Building a superpotential for the Haken exciton potential, one function at a time

In the continuum in three dimensions, H = −½∇² + V(r) in atomic units, with V(r) = −(1 + 0.5(e^(−0.5r) + e^(−r)))/r. Bound the lowest level E with ℓ = 3 and with ℓ = 6 by factorizing H. Errors are relative to the binding energy.

Bounds are rounded outwards (lower ones down, upper ones up). Errors come from the printed numbers, unless stated otherwise.

For ℓ = 3 and any φ(r), let A = d/dr − 4/r + φ. On reduced radial functions H = ½A†A + L, where L = V + ½(φ′ + 8φ/r − φ²), so E ≥ inf L (Barta), as A†A ≥ 0. If the solution of Au = 0 has a finite norm and energy, it gives the upper bound ⟨L⟩. Maximizing inf L is a convex problem. Of 27 candidate terms, each step adds the one that does best and can be rounded and proved in interval arithmetic, with near ties going to the shorter formula. A few of the others, picked by rank, are compared with it, using unrounded and uncertified optima. The tables give each step's bounds, L at a few radii, and the time to round and prove the lower bound. Errors are measured from the middle of the node count's interval.

1. Alone, 1/(20 + r) leaves an error of 13%. Using 1/√r instead would make it about the same, and using e^(−0.05r) instead would make it 1.5 times as large. With φ = 10/(20 + r), L = −1/r + 40/(r(20 + r)) − 0.5e^(−0.5r)/r − 55/(20 + r)² − 0.5e^(−r)/r ≥ −0.0356, tightest at r ≈ 16. Here u = r⁴ (20 + r)⁻¹⁰.
2. Adding r e^(−0.2r) removes 81% of the error. That gain would be 93% as large with r/(25 + r²), 13% with e^(−0.2r) and 1.1% with a constant. With φ = 10.7/(20 + r) − 0.075r e^(−0.2r), L = −1/r − 0.3375e^(−0.2r) + 0.0075r e^(−0.2r) − 0.0028125r²e^(−0.4r) + 42.8/(r(20 + r)) − 0.5e^(−0.5r)/r + 0.8025r e^(−0.2r)/(20 + r) − 62.595/(20 + r)² − 0.5e^(−r)/r ≥ −0.03217, tightest at r ≈ 18. Here u = r⁴ (20 + r)^(−10.7) exp(−1.875e^(−0.2r) − 0.375r e^(−0.2r)).
3. Adding r e^(−0.0025r²) removes 61% of the error. That gain would be 68% as large with r e^(−0.1r), 22% with a constant and 3.1% with 1/r. With φ = 13.4/(20 + r) − 0.098r e^(−0.2r) − 0.0064r e^(−0.0025r²), φ′ = −13.4/(20 + r)² + 0.0196(r − 5)e^(−0.2r) + 0.000032(r² − 200)e^(−0.0025r²) and L ≥ −0.03169, tightest at r ≈ 11 and 22.
4. Adding r/(100 + r²) removes 78% of the error. That gain would be 88% as large with e^(−0.2r). With φ = 10.6/(20 + r) − 0.1037r e^(−0.2r) − 0.0096r e^(−0.0025r²) + 2.363r/(100 + r²), φ′ = −10.6/(20 + r)² + 0.02074(r − 5)e^(−0.2r) + 0.000048(r² − 200)e^(−0.0025r²) − 2.363(10 + r)(r − 10)/(100 + r²)² and L ≥ −0.031451, tightest at r ≈ 15 and 26.

A validated node count gives −0.03138328 < E < −0.03138327.
step | lower | error | upper | error | L(6) | L(12) | L(17) | L(24) | L(40) | time
1 | −0.0356 | 13% | −0.0298 | 5.0% | 0.0040 | −0.0330 | −0.0354 | −0.0322 | −0.0236 | 30 ms
2 | −0.03217 | 2.5% | −0.03107 | 1.0% | −0.03076 | −0.03159 | −0.03212 | −0.03127 | −0.02439 | 70 ms
3 | −0.03169 | 0.98% | −0.031348 | 0.11% | −0.02422 | −0.03163 | −0.03160 | −0.03165 | −0.02822 | 0.1 s
4 | −0.031451 | 0.22% | −0.0313762 | 0.023% | −0.030947 | −0.031414 | −0.031439 | −0.031437 | −0.02902 | 0.2 s

Refitting without one term multiplies the final unrounded error by ∞ (1/(20 + r)), 39 (r e^(−0.2r)), 10 (r e^(−0.0025r²)) and 4.5 (r/(100 + r²)). At step 4 the dual optimum (uncertified), the lowest-energy distribution that these terms can't rule out, puts probabilities 0.098, 0.587 and 0.315 at r ≈ 7.96, 15.2 and 25.7. Its ⟨r⟩ ≈ 17.8 and ⟨V⟩ ≈ −0.0633 compare with the true 17.8 and −0.0633.

For ℓ = 6, L = V + ½(φ′ + 14φ/r − φ²).

1. Alone, 1/√r leaves an error of 7.6%. Using 1/(20 + r) instead would make it 1.4 times as large, and using e^(−0.01r) instead would make it 1.9 times as large. With φ = 1/√r, L = 6.75/r^(3/2) − 1.5/r − 0.5e^(−0.5r)/r − 0.5e^(−r)/r ≥ −0.01098, tightest at r ≈ 46. Here u = r⁷ exp(−2√r).
2. Adding r e^(−0.01r) removes 97% of the error. That gain would be 99% as large with r/(10000 + r²). With φ = 0.51/√r + 0.00234r e^(−0.01r), L = 3.4425/r^(3/2) − 1.13005/r + 0.01755e^(−0.01r) − 0.0011934√r e^(−0.01r) − 0.0000117r e^(−0.01r) − 0.0000027378r²e^(−0.02r) − 0.5e^(−0.5r)/r − 0.5e^(−r)/r ≥ −0.010227, tightest at r ≈ 36 and 66. Here u = r⁷ exp(−1.02√r + 23.4e^(−0.01r) + 0.234r e^(−0.01r)).
3. Adding a constant removes 80% of the error. That gain would be 89% as large with r/(10000 + r²). With φ = 0.104/√r + 0.00047r e^(−0.01r) + 0.11394, L = 0.702/r^(3/2) − 0.207828/r − 0.01184976/√r − 0.0064911618 + 0.003525e^(−0.01r) − 0.00004888√r e^(−0.01r) − 0.0000559018r e^(−0.01r) − 0.00000011045r²e^(−0.02r) − 0.5e^(−0.5r)/r − 0.5e^(−r)/r ≥ −0.0102086, tightest at r ≈ 38 and 64.

A validated node count gives −0.0102040889 < E < −0.0102040888.
step | lower | error | upper | error | L(20) | L(39) | L(51) | L(66) | L(90) | time
1 | −0.01098 | 7.6% | −0.00985 | 3.5% | 0.00047 | −0.01075 | −0.01088 | −0.01014 | −0.00876 | 30 ms
2 | −0.010227 | 0.22% | −0.01020336 | 0.0071% | −0.00894 | −0.010223 | −0.010211 | −0.010227 | −0.010086 | 80 ms
3 | −0.0102086 | 0.044% | −0.010204055 | 0.00033% | −0.009923 | −0.0102084 | −0.0102065 | −0.0102082 | −0.0101760 | 0.1 s

At step 3 the dual optimum (uncertified), the lowest-energy distribution that these terms can't rule out, puts probabilities 0.45 and 0.55 at r ≈ 38.0 and 64.3. Its ⟨r⟩ ≈ 52.5 and ⟨V⟩ ≈ −0.0204 compare with the true 52.5 and −0.0204.

These factorizations alone put the excitation energy between 0.021167 and 0.021247.